Li²⁺ in a spherical cavity with a harmonic potential and a Robin wall: local-energy bounds

In atomic units, H = −½∇² − 3/r + 0.125r² acts in the 3D continuum region r < 1.5, with ∂ψ/∂r = −ψ at r = 1.5. Bound E, the lowest level with ℓ = 1, from both sides. Levels are counted within that sector.

Bounds are rounded outwards (lower ones down, upper ones up). Gaps come from the printed numbers.

Put r = 1.5x and write the radial function as r f(x). On 0 < x < 1,
  Hf = [−64x f″ − 256f′ − (576 − 81x³)f]/(288x).
The boundary condition is f′(1) = −(5/2)f(1). If f > 0 inside, E lies between the extremes of the local energy e = Hf/f (Barta). For e to stay finite, f needs f′(0) = −(9/4)f(0) (the cusp).

For f = a₀ + a₁x + a₂x² that means 9a₀ + 4a₁ = 0 and 5a₀ + 7a₁ + 9a₂ = 0, so f = 36 − 81x + 43x². It has a zero between 0 and 3/4, since f(3/4) = −9/16, and gives no bound.

Degree 3 allows:
  f = 24 − 54x + 47x² − 15x³,
  f′ = −54 + 94x − 45x²,
  f″ = 94 − 90x,
  288x·Hf = 1024x − 9792x² + 10584x³ − 4374x⁴ + 3807x⁵ − 1215x⁶,
  e = (1024 − 9792x + 10584x² − 4374x³ + 3807x⁴ − 1215x⁵)/(6912 − 15552x + 13536x² − 4320x³).
Expand both polynomials in x^j(1 − x)^(5 − j):
j | numerator | denominator | ratio
0 | 1024 | 6912 | 0.15
1 | −4672 | 19008 | −0.25
2 | −18344 | 20448 | −0.90
3 | −21134 | 12096 | −1.75
4 | −7237 | 4320 | −1.68
5 | 34 | 576 | 0.06
The denominators are positive, so f has no other zero and e is a weighted mean of the ratios. Rows 3 and 0 prove −1.75 ≤ E ≤ 0.15. Subdivision sharpens that to −1.25 ≤ E ≤ 0.15, with e least near x = 0.75.

Degree 6 does better:
  f = 152 − 342x + 368x² − 255x³ + 126x⁴ − 42x⁵ + 7x⁶,
  f′ = −342 + 736x − 765x² + 504x³ − 210x⁴ + 42x⁵,
  f″ = 736 − 1530x + 1512x² − 840x³ + 210x⁴,
  288x·Hf = −38528x + 81792x² − 66600x³ + 7242x⁴ + 29808x⁵ − 24687x⁶ + 10206x⁷ − 3402x⁸ + 567x⁹,
  e = (−38528 + 81792x − 66600x² + 7242x³ + 29808x⁴ − 24687x⁵ + 10206x⁶ − 3402x⁷ + 567x⁸)/(43776 − 98496x + 105984x² − 73440x³ + 36288x⁴ − 12096x⁵ + 2016x⁶).
Expand both polynomials in x^j(1 − x)^(8 − j):
j | numerator | denominator | ratio
0 | −38528 | 43776 | −0.8801
1 | −226432 | 251712 | −0.8996
2 | −572840 | 642240 | −0.8919
3 | −832294 | 945504 | −0.8803
4 | −767222 | 875808 | −0.8760
5 | −459883 | 522432 | −0.8803
6 | −172739 | 196128 | −0.8807
7 | −36889 | 42336 | −0.8713
8 | −3602 | 4032 | −0.8934
Rows 1 and 7 prove −0.8996 ≤ E ≤ −0.8713. Subdivision sharpens that to −0.8934 ≤ E ≤ −0.8789, with e least at x = 1.

The next level in the sector is Δ ≈ 5.16 higher. Polynomials fitted to flatten e about a numerical solution's energy, checked exactly, give:
degree | lower | upper | gap/Δ | seconds
4 | −1.01 | −0.74 | 0.052 | 0.01
6 | −0.8841 | −0.8798 | 8.3e-4 | 0.01
8 | −0.882010 | −0.881963 | 9.1e-6 | 0.02
10 | −0.88198671 | −0.88198633 | 7.4e-8 | 0.02

At E ≈ −0.8820 the eigenfunction's series begins 1 − 2.25x + 2.42x² − 1.71x³ + 0.937x⁴ − 0.451x⁵, and f/152 begins 1 − 2.25x + 2.42x² − 1.68x³ + 0.829x⁴ − 0.276x⁵. The printed f of degree 6 has ⟨r⟩ ≈ 1.038, against 1.038 for the eigenfunction (both uncertified). Its bounds are 0.0028 Δ apart, while its mean energy is only 1.4e-7 Δ above E (from unrounded values).

The sector's lowest level of H + g/r is concave in g, with slope ⟨1/r⟩. Local-energy bounds put it above −0.77428 at g = 0.1, above −0.99043 at g = −0.1 and below −0.88198 at g = 0. The two chords give 1.0770 ≤ ⟨1/r⟩ ≤ 1.0845.